The double occupancy of C3 in borole from density matrices under an energy cap

Borole, C₄H₅B, is the planar ring BH–CH–CH–CH–CH, numbered 1 to 5 in that order. The ring atoms lie on a circle in the yz plane, with z pointing from its centre to B1 and numbers increasing from +z towards +y, and outside bonds are radial. Its bonds, and their symmetric copies, are B1–C2 = 1.59, C2–C3 = 1.35, C3–C4 = 1.51, B–H = 1.19 and C–H = 1.09 Å. Ĥ is the Coulomb Hamiltonian of 4 π electrons (30 more are frozen) in 5 orbitals: π₁² π₂² of Hartree–Fock (RHF) in cc-pVDZ, and the 3 virtual π combinations closest to the STO-3G space. Its rounded integrals define a finite-basis problem, not the continuum one. Energies are in mEh, with totals counted from E(RHF) = −179.020 Eh. The Fock levels are π₁ −452 (28% each on C3 and C4), π₂ −310 (31% each on C2 and C5), π₃ 118 (46% on B1), π₄ 368 (31% each on C3 and C4) and π₅ 375 (48% on B1). Percentages are uncertified weights of orbitals on atoms and, below, of vectors in excitations i → a of the RHF determinant (only the largest are listed).

ψ is the lowest of 28 ¹A₁ states (in C₂v), and A is the double occupancy of C3, n↑n↓ in its atomic π orbital, averaged over its C₂v images. Operators are projected on these states. Atomic orbitals are the valence STO-3G functions, projected on the active orbitals and Löwdin-orthogonalized. Enclose ⟨A⟩ in ψ by semidefinite programs over the 106 elements of the one- and two-electron density matrices, given the electron number N, the spin S and an upper bound U on the energy. Bounds are rounded outwards. Widths are taken from the printed bounds; other table entries, intermediate steps and diagnostics use unrounded values.

On the ¹A₁ states, verified factorizations give A₋ = 0 ≤ A ≤ A₊ = 1. Every state has ⟨O†O⟩ ≥ 0 for O ~ aa (D), a†a† (Q) and a†a (G), and ⟨O†O + OO†⟩ ≥ 0 for aaa (T1) and a†aa (T2). For O ~ a†a that keep its spin and spatial symmetry, the eigenstate ψ also obeys 4 Brillouin equations ⟨[Ĥ, O]⟩ = 0 (B) and, being the lowest, stability, ⟨[O†, [Ĥ, O]]⟩ ≥ 0 (St). So ⟨A⟩ lies between the extremes of A over all density matrices that pass these tests and have ⟨Ĥ⟩ ≤ U; no gap is needed. With U = −53.13, from full CI, verified dual solutions give these intervals, whose widths are in units of 0.0801, the distance from RHF's 0.2130 to the uncertified true 0.1329:
conditions | largest block | seconds | energy ≥ | ⟨A⟩ | width
D and occupations ≤ 2 | 9 | 0.18 | −438 | [A₋, 0.42] | 5.2
DQ | 9 | 0.20 | −89 | [0.02, 0.24] | 2.7
DQG | 13 | 0.34 | −54.04 | [0.114, 0.151] | 0.46
DQG + B | 13 | 0.33 | −54.04 | [0.121, 0.143] | 0.27
DQG + T1 + T2 | 63 | 2.1 | −53.144 | [0.1307, 0.1351] | 0.055
DQG + T1 + T2 + B | 63 | 2.1 | −53.144 | [0.1316, 0.1342] | 0.032

B removes 41% of the DQG width. It cannot raise the energy bound, since the relaxed set is closed under orbital rotations. T1 and T2 take the distance from that bound to U from 0.91 to 0.014, for which a square-root law predicts a width of 0.037×√(0.014/0.91) ≈ 0.0046; it is 0.0044. Keeping occupations between 0 and 2, DQG + B gives [0.093, 0.152] without D, [0.121, 0.143] without Q and [0.05, 0.19] without G.

On states of this N and S, with the squares O†O sorted by O's spin, the DQG certificates read, with rounded multipliers, A − 0.114 ⪰ 0.00940(U − Ĥ) + squares, whose mean in ψ includes 55% from singlet G, 19% from singlet D and 18% from triplet G; and 0.151 − A ⪰ 0.0104(U − Ĥ) + squares, whose mean in ψ includes 58% from singlet G, 18% from triplet G and 12% from singlet D. DQG's extreme one-electron density matrices (uncertified) differ most in:
element | at the minimum | in ψ | at the maximum
π₁–π₃ | −0.028 | 0.0004 | 0.034
π₂–π₄ | −0.003 | 0.022 | 0.036
π₂ | 1.894 | 1.909 | 1.916
π₁–π₅ | 0.010 | 0.005 | −0.011
The minimum has |⟨[Ĥ, O]⟩| = 39 for the rotation of π₁ into π₃, and a violated doublet T2 condition, led by a†(π₂) a(π₃) a(π₁). The maximum has |⟨[Ĥ, O]⟩| = 39 for the rotation of π₁ into π₃, and a violated doublet T2 condition, led by a†(π₂) a(π₃) a(π₁).

Looser caps give these intervals, beside the extremes over genuine states under the same cap:
cap U | all ¹A₁ states (uncertified) | DQG | DQG + B | DQG + B + St
none | – | [A₋, A₊] | [A₋, 0.73] | [A₋, 0.53]
0 (RHF) | [0.03, 0.30] | [0.02, 0.30] | [0.05, 0.23] | [0.05, 0.22]
−51.3 (CISD) | [0.108, 0.160] | [0.102, 0.165] | [0.114, 0.151] | [0.114, 0.151]
−53.13 (full CI) | [0.1310, 0.1348] | [0.114, 0.151] | [0.121, 0.143] | [0.121, 0.143]

Under the RHF and CISD caps, DQG + B gives a narrower interval than perfect knowledge of which density matrices belong to states would. With no cap, B and St leave 53% of DQG's interval, and B alone 73%. The RHF value, 0.21299, is first excluded by DQG, and DQG + T1 + T2 + B proves that correlation in this space lowers ⟨A⟩ by 0.0787 to 0.0814.